Necessary and sufficient conditions for the Woods–Saxon well of radius 12 to bind

In the continuum in three dimensions, H = −∇² − g v(r) (ħ = 1, mass ½), with v(r) = 1/(1 + e^(r − 12)). For angular momenta ℓ = 0, 1, 3, 4, 6, 7 and 8, bound the coupling at which the first bound state appears.

Bounds and their coefficients are rounded outwards (lower bounds down, sufficient couplings up). The table of lower bounds and the errors come from the printed numbers.

With t = ln r and λ = ℓ + ½, a sector binds exactly when some w(t), which stands for √r times the radial function, has ∫(w′² + λ²w²) dt < g∫q w² dt, where q = r²v. Hölder's inequality and the sharp Sobolev inequality on the line then require g^p I(p) ≥ C(2λ)^(2p−1), with I(p) = ∫q^p dt and C = p^p Γ(p)²/((p − 1)^(p−1) Γ(2p)) (Glaser–Martin–Grosse–Thirring). p = 1 is Bargmann's condition.

I(1) = ∫ r/(1 + e^(r − 12)) dr ≈ 73.6449, so g ≥ 0.027157λ
I(5/4) = ∫ r^(3/2)/(1 + e^(r − 12))^(5/4) dr ≈ 192.532, so g ≥ 0.038349λ^(6/5)
I(3/2) = ∫ r²/(1 + e^(r − 12))^(3/2) dr ≈ 520.918, so g ≥ 0.039445λ^(4/3)
I(2) = ∫ r³/(1 + e^(r − 12))² dr ≈ 4059.54, so g ≥ 0.036246λ^(3/2)
I(3) = ∫ r⁵/(1 + e^(r − 12))³ dr ≈ 281259, so g ≥ 0.029471λ^(5/3)
I(4) = ∫ r⁷/(1 + e^(r − 12))⁴ dr ≈ 2.12387×10⁷, so g ≥ 0.025275λ^(7/4)
I(6) = ∫ r¹¹/(1 + e^(r − 12))⁶ dr ≈ 1.36005×10¹¹, so g ≥ 0.020805λ^(11/6)
p → ∞ is Hardy's bound. q peaks at r ≈ 10.5, where dq/dr = 2r/(1 + e^(r − 12)) − r²e^(r − 12)/(1 + e^(r − 12))² vanishes, and q ≤ 90.155 gives g ≥ 0.011092λ².

The resulting lower bounds on g are:
ℓ | p = 1 | 5/4 | 3/2 | 2 | 3 | 4 | 6 | ∞
0 | 0.0135 | 0.01669 | 0.0156 | 0.0128 | 0.00928 | 0.00751 | 0.00583 | 0.00277
1 | 0.0407 | 0.0623 | 0.0677 | 0.0665 | 0.0579 | 0.0513 | 0.0437 | 0.0249
3 | 0.0950 | 0.172 | 0.209 | 0.2373 | 0.2377 | 0.226 | 0.206 | 0.135
4 | 0.122 | 0.233 | 0.293 | 0.346 | 0.3614 | 0.351 | 0.327 | 0.224
6 | 0.176 | 0.362 | 0.478 | 0.600 | 0.667 | 0.668 | 0.643 | 0.468
7 | 0.203 | 0.430 | 0.579 | 0.744 | 0.846 | 0.8591 | 0.836 | 0.623
8 | 0.230 | 0.500 | 0.684 | 0.898 | 1.043 | 1.069 | 1.052 | 0.801

As v never rises, the s wave also needs √g ∫√v dr ≥ π/2 (Calogero–Cohn), and ∫√v dr ≈ 13.3863 gives g ≥ 0.0137. Martin's s-wave condition is g² ∫v dr ∫r²v dr ≥ 1. Here ∫v dr ≈ 12.0000 and ∫r²v dr ≈ 615.478, so g ≥ 0.0116.

Any trial w gives a sufficient coupling, the left side's integral over the right's. Calogero's has a kink at r = R, and the Sobolev optimizers are smooth.
ℓ = 0: √min(r/R, R/r) with R = 9.1 gives 1/54.090, or 0.0185. √sech(ln(r/8.2)) gives (3π/8)/67.1704, or 0.01754.
ℓ = 1: min(r/R, R/r)^(3/2) with R = 9.5 gives 3/35.509, or 0.0845. √sech(3 ln(r/9.1)) gives (9π/8)/50.0468, or 0.07062.
ℓ = 3: min(r/R, R/r)^(7/2) with R = 10 gives 7/20.891, or 0.336. sech(7 ln(r/9.6)/2) gives (28/3)/37.4943, or 0.2490.
ℓ = 4: min(r/R, R/r)^(9/2) with R = 10 gives 9/17.233, or 0.523. sech²(9 ln(r/9.6)/4) gives (72/5)/38.8381, or 0.3708.
ℓ = 6: min(r/R, R/r)^(13/2) with R = 10 gives 13/12.660, or 1.027. sech²(13 ln(r/9.9)/4) gives (104/5)/30.4417, or 0.6833.
ℓ = 7: min(r/R, R/r)^(15/2) with R = 10 gives 15/11.147, or 1.346. sech³(5 ln(r/9.8)/2) gives (192/7)/31.4350, or 0.8726.
ℓ = 8: min(r/R, R/r)^(17/2) with R = 10 gives 17/9.9457, or 1.71. sech³(17 ln(r/9.9)/6) gives (1088/35)/28.6918, or 1.0835.

A validated node count gives the true thresholds, and relative errors are measured from the middle of its interval. The table has them for the better upper bound and for the best finite p above. Its last columns share out the latter's loss, unless that is negligible, between the two inequalities, in the true state (uncertified).
ℓ | between | upper bound's error | p | its error | Hölder's share | Sobolev's
0 | 0.017023 and 0.017024 | 3.0% | 5/4 | 2.0% | 86% | 14%
1 | 0.070007 and 0.070008 | 0.87% | 3/2 | 3.3% | 79% | 21%
3 | 0.24606 and 0.24607 | 1.2% | 3 | 3.4% | 70% | 30%
4 | 0.36811 and 0.36812 | 0.73% | 3 | 1.8% | 74% | 26%
6 | 0.67941 and 0.67942 | 0.57% | 4 | 1.7% | 69% | 31%
7 | 0.86853 and 0.86854 | 0.47% | 4 | 1.1% | 73% | 27%
8 | 1.07992 and 1.07993 | 0.33% | 4 | 1.0% | 76% | 24%